Checking a proposed bound for the Ising model in a tilted field on a star with three arms

Each site has a spin ½ with Pauli matrices X, Y, Z, and a string is a product of these. A bound on the lowest eigenvalue E₀ is claimed by adding the numbered lines. Is the proof sound, and is the claim true?
  (a) H = −Z₁Z₂ − 2Z₁Z₃ − 2Z₁Z₄ − 4X₁ − 4X₂ − X₃ − 4X₄ − Z₁ − Z₂ − 2Z₃ − Z₄
    (1) −2Z₁Z₃ ≥ −2
    (2) −Z₁ ≥ −1
    (3) −4X₂ − Z₂ ≥ −√17, as these anticommute
    (4) −Z₁Z₂ ≥ −1
    (5) −X₃ − 2Z₃ ≥ −√5, as these anticommute
    (6) −4X₁ − 4X₄ − 2Z₁Z₄ ≥ −6, as these anticommute
    (7) −Z₄ ≥ −1
    Claim: E₀ ≥ −11 − √5 − √17
  (b) H = −3Z₁Z₂ − 3Z₁Z₃ − 3Z₁Z₄ − 2X₁ − 4X₂ − 4X₃ − 4X₄ − 2Z₁ − Z₂ − Z₃ − Z₄
    (1) −2X₁ − 2Z₁ ≥ −2√2, as these anticommute
    (2) −4X₂ − 3Z₁Z₂ ≥ −5, as these anticommute
    (3) −Z₂ ≥ −1
    (4) −4X₃ ≥ −4
    (5) −Z₃ ≥ −1
    (6) −4X₄ − 3Z₁Z₄ ≥ −5, as these anticommute
    (7) −Z₄ ≥ −1
    Claim: E₀ ≥ −17 − 2√2

Proved bounds are rounded outwards (lower ones down, upper ones up). Percentages come from the rounded numbers as printed.

(a) Line by line:
(1) (−2Z₁Z₃)² = 4, so the minimum is −2.
(2) (−Z₁)² = 1, so the minimum is −1.
(3) (−4X₂ − Z₂)² = 17, so the minimum is −√17.
(4) (−Z₁Z₂)² = 1, so the minimum is −1.
(5) (−X₃ − 2Z₃)² = 5, so the minimum is −√5.
(6) X₁ and X₄ commute, and leave the cross term 2(−4X₁)(−4X₄) = 32X₁X₄. The square is 36 + 32X₁X₄, so the minimum is −2√17, not −6.
(7) (−Z₄)² = 1, so the minimum is −1.
The left sides add up to H. With line (6) corrected, the argument proves only E₀ ≥ −2 − 1 − √17 − 1 − √5 − 2√17 − 1 = −5 − √5 − 3√17 ≥ −19.6054, against the claimed −11 − √5 − √17 ≈ −17.3592.

For an upper bound, take these blocks side by side (unnormalized, with Z = 1 on ↑):
  5|↑⟩ + 2|↓⟩ on site 1, with ⟨X₁⟩ = 20/29, ⟨Z₁⟩ = 21/29
  3|↑⟩ + 2|↓⟩ on site 2, with ⟨X₂⟩ = 12/13, ⟨Z₂⟩ = 5/13
  6|↑⟩ + |↓⟩ on site 3, with ⟨X₃⟩ = 12/37, ⟨Z₃⟩ = 35/37
  2|↑⟩ + |↓⟩ on site 4, with ⟨X₄⟩ = 4/5, ⟨Z₄⟩ = 3/5
A term's mean is the product of its parts' means in the blocks. This gives ⟨H⟩ = −(21/29)·(5/13) − 2·(21/29)·(35/37) − 2·(21/29)·(3/5) − 4·(20/29) − 4·(12/13) − 12/37 − 4·(4/5) − 21/29 − 5/13 − 2·(35/37) − 3/5 ≤ −16.0933. That does not contradict the claim.

On any set of mutually anticommuting strings P, Σ⟨P⟩² ≤ 1, because the operator Σ⟨P⟩P has the mean Σ⟨P⟩² and squares to that same number. These inequalities can be added with weights. The weighted sets
  3 × {X₁, Z₁}
  4 × {X₂, Z₂}
  4 × {Z₁Z₂, X₂}
  4 × {X₃, Z₃}
  6 × {Z₁Z₃, X₁}
  3 × {X₄, Z₄}
  6 × {Z₁Z₄, X₄}
add up to 4⟨Z₁Z₂⟩² + 6⟨Z₁Z₃⟩² + 6⟨Z₁Z₄⟩² + 9⟨X₁⟩² + 8⟨X₂⟩² + 4⟨X₃⟩² + 9⟨X₄⟩² + 3⟨Z₁⟩² + 4⟨Z₂⟩² + 4⟨Z₃⟩² + 3⟨Z₄⟩² ≤ 30. By Cauchy–Schwarz, with each squared coupling divided by its coefficient in that sum,
  ⟨H⟩² ≤ 30·(1/4 + 4/6 + 4/6 + 16/9 + 16/8 + 1/4 + 16/9 + 1/3 + 1/4 + 4/4 + 1/3) = 1675/6,
so E₀ ≥ −16.7083. The claim is true, though its proof was not sound.

Hence −16.7083 ≤ E₀ ≤ −16.0933, a gap of 3.8% of the trial energy's depth below the spectrum's mean (at 0). Numerically (uncertified) E₀ ≈ −16.2330, so the lower bound has 77% of the slack.

(b) Line by line:
(1) (−2X₁ − 2Z₁)² = 8, so the minimum is −2√2.
(2) (−4X₂ − 3Z₁Z₂)² = 25, so the minimum is −5.
(3) (−Z₂)² = 1, so the minimum is −1.
(4) (−4X₃)² = 16, so the minimum is −4.
(5) (−Z₃)² = 1, so the minimum is −1.
(6) (−4X₄ − 3Z₁Z₄)² = 25, so the minimum is −5.
(7) (−Z₄)² = 1, so the minimum is −1.
The left sides add up to H − (−3Z₁Z₃), not to H. With the missing term bounded by its size, the argument proves only E₀ ≥ −2√2 − 5 − 1 − 4 − 1 − 5 − 1 − 3 = −20 − 2√2 ≥ −22.8285, against the claimed −17 − 2√2 ≈ −19.8284.

For an upper bound, take these blocks side by side:
  7|↑⟩ + |↓⟩ on site 1, with ⟨X₁⟩ = 7/25, ⟨Z₁⟩ = 24/25
  5|↑⟩ + 2|↓⟩ on site 2, with ⟨X₂⟩ = 20/29, ⟨Z₂⟩ = 21/29
  5|↑⟩ + 2|↓⟩ on site 3, with ⟨X₃⟩ = 20/29, ⟨Z₃⟩ = 21/29
  5|↑⟩ + 2|↓⟩ on site 4, with ⟨X₄⟩ = 20/29, ⟨Z₄⟩ = 21/29
This gives ⟨H⟩ = −3·(24/25)·(21/29) − 3·(24/25)·(21/29) − 3·(24/25)·(21/29) − 2·(7/25) − 4·(20/29) − 4·(20/29) − 4·(20/29) − 2·(24/25) − 21/29 − 21/29 − 21/29 ≤ −19.1848. That does not contradict the claim.

The weighted sets
  2 × {X₁, Z₁}
  1 × {X₂, Z₂}
  3 × {Z₁Z₂, X₂}
  1 × {X₃, Z₃}
  3 × {Z₁Z₃, X₃}
  1 × {X₄, Z₄}
  3 × {Z₁Z₄, X₄}
add up to 3⟨Z₁Z₂⟩² + 3⟨Z₁Z₃⟩² + 3⟨Z₁Z₄⟩² + 2⟨X₁⟩² + 4⟨X₂⟩² + 4⟨X₃⟩² + 4⟨X₄⟩² + 2⟨Z₁⟩² + ⟨Z₂⟩² + ⟨Z₃⟩² + ⟨Z₄⟩² ≤ 14. By Cauchy–Schwarz,
  ⟨H⟩² ≤ 14·(9/3 + 9/3 + 9/3 + 4/2 + 16/4 + 16/4 + 16/4 + 4/2 + 1 + 1 + 1) = 392,
so E₀ ≥ −14√2 ≥ −19.7990. The claim is true, though its proof was not sound.

Hence −19.7990 ≤ E₀ ≤ −19.1848, a gap of 3.2% of the trial energy's depth below the spectrum's mean (at 0). Numerically E₀ ≈ −19.2638, so the lower bound has 87% of the slack.